A lower bound worked in full for NS₂⁺ with S1–N–S2 at 90°, (4e, 3o)

The model geometry is linear, with these bond lengths in Å: each N–S 1.50. From there the angle S1–N–S2 is set to 90°. H is the Coulomb Hamiltonian of 4 electrons in the 3 natural orbitals of a ¹A₁ CASSCF/cc-pVDZ solution, with 17 inner orbitals (8 a₁, 1 a₂, 1 b₁, 7 b₂) kept full.

Orbitals (C2v labels; main atomic weights):
1 (b₁): π(N–S); N 2p 65%, S 3p 32%
2 (a₂): nonbonding π; S 3p 100%
3 (b₁): π*(N–S); S 3p 66%, N 2p 31%

With E_pq = Σ_σ a†_pσ a_qσ, and leaving out the constant energy of the nuclei and inner orbitals, H = Σ h_pq E_pq + ½ Σ (pq|rs)(E_pq E_rs − δ_qr E_ps). The integrals below, rounded to whole millihartrees (mEh), define this finite model, whose lower bounds say nothing about the continuum. Those not related to them by permutation symmetry are zero.
h₁₁ = −2068, h₂₂ = −1574, h₃₃ = −1566, h₁₃ = 83
(11|11) = 511, (22|22) = 362, (33|33) = 363, (11|22) = 331, (11|33) = 388, (22|33) = 344
(12|12) = 48, (13|13) = 88, (23|23) = 102
(11|13) = −102, (12|23) = 64, (13|22) = 29, (13|33) = −24

Enclose its lowest singlet energy E by a trial state and a certificate short enough to check.

Energy bounds are rounded outwards (lower ones down, upper ones up), and floors on eigenvalues are rounded down. Gaps come from the printed energies.

The determinant Φ with occupations |220⟩ has E₀ = 2h₁₁ + 2h₂₂ + (11|11) + (22|22) + 4(11|22) − 2(12|12) = −5183. These orthogonal functions have its spin:
E₃₂²Φ/2, with coupling to Φ (23|23) = 102, lies −2h₂₂ + 2h₃₃ − (22|22) + (33|33) − 4(11|22) + 4(11|33) + 2(12|12) − 2(13|13) = 165 above it
E₃₁²Φ/2, with coupling to Φ (13|13) = 88, lies −2h₁₁ + 2h₃₃ − (11|11) + (33|33) − 4(11|22) + 4(22|33) + 2(12|12) − 2(23|23) = 800 above it
On Φ and these, H − E₀ has the lower triangle [0; 102, 165; 88, 48, 800]. The coefficients 1, −0.45, −0.08 give E ≤ −5183 − 63.8915/1.2089 ≤ −5235.85. Full CI, which is numerically exact, gives E ≤ −5235.854, so the correlation energy E₀ − E is 52.854 mEh.

On 4 electrons, H is a sum over pairs of K = (h + h′)/3 + v, where h and h′ act on the pair's two electrons and v is their repulsion. A singlet has on average 3 singlet and 3 triplet pairs. Each costs at least K's lowest eigenvalue for its spin (the D condition). The normalized pair 11 has 2×(−2068)/3 + 511 = −867.7, and 12 has (−2068 − 1574)/3 + 331 ± 48. Here are K's blocks, as rounded lower triangles, each with a floor on its eigenvalues that was proved by exact elimination.
Singlet 11, 13, 22, 33: [−867.7; −105.1, −735.3; 48.0, 90.5, −687.3; 88.0, 5.2, 102.0, −681.0] ≥ −962.0
Singlet 12, 23: [−835.0; 120.7, −600.7] ≥ −886.1
Triplet 12, 23: [−931.0; 7.3, −804.7] ≥ −931.5
Triplet 13: at least −911.4
So E ≥ −3×962.0 − 3×931.5 = −5680.5, a gap of 841% of the correlation energy.

Holes give the Q condition. The full shell has the Fock elements F₁₁ = −2068 + 511 + 2×331 − 48 + 2×388 − 88 = −255, F₂₂ = −1574 + 362 + 2×331 − 48 + 2×344 − 102 = −12, F₃₃ = −1566 + 363 + 2×388 − 88 + 2×344 − 102 = 71 and F₁₃ = −49, and the energy tr(h + F) = −5404. Its 2 holes have −F for h and the same repulsion, and form one singlet pair.
Singlet 11, 13, 22, 33: [1021.00; −74.95, 660.00; 48.00, 90.51, 386.00; 88.00, 35.36, 102.00, 221.00] ≥ 168.14
Singlet 12, 23: [646.00; 142.00, 387.00] ≥ 324.31
So E ≥ −5404 + 168.14 = −5235.86, which is exact but for rounding, since any state of one pair is allowed.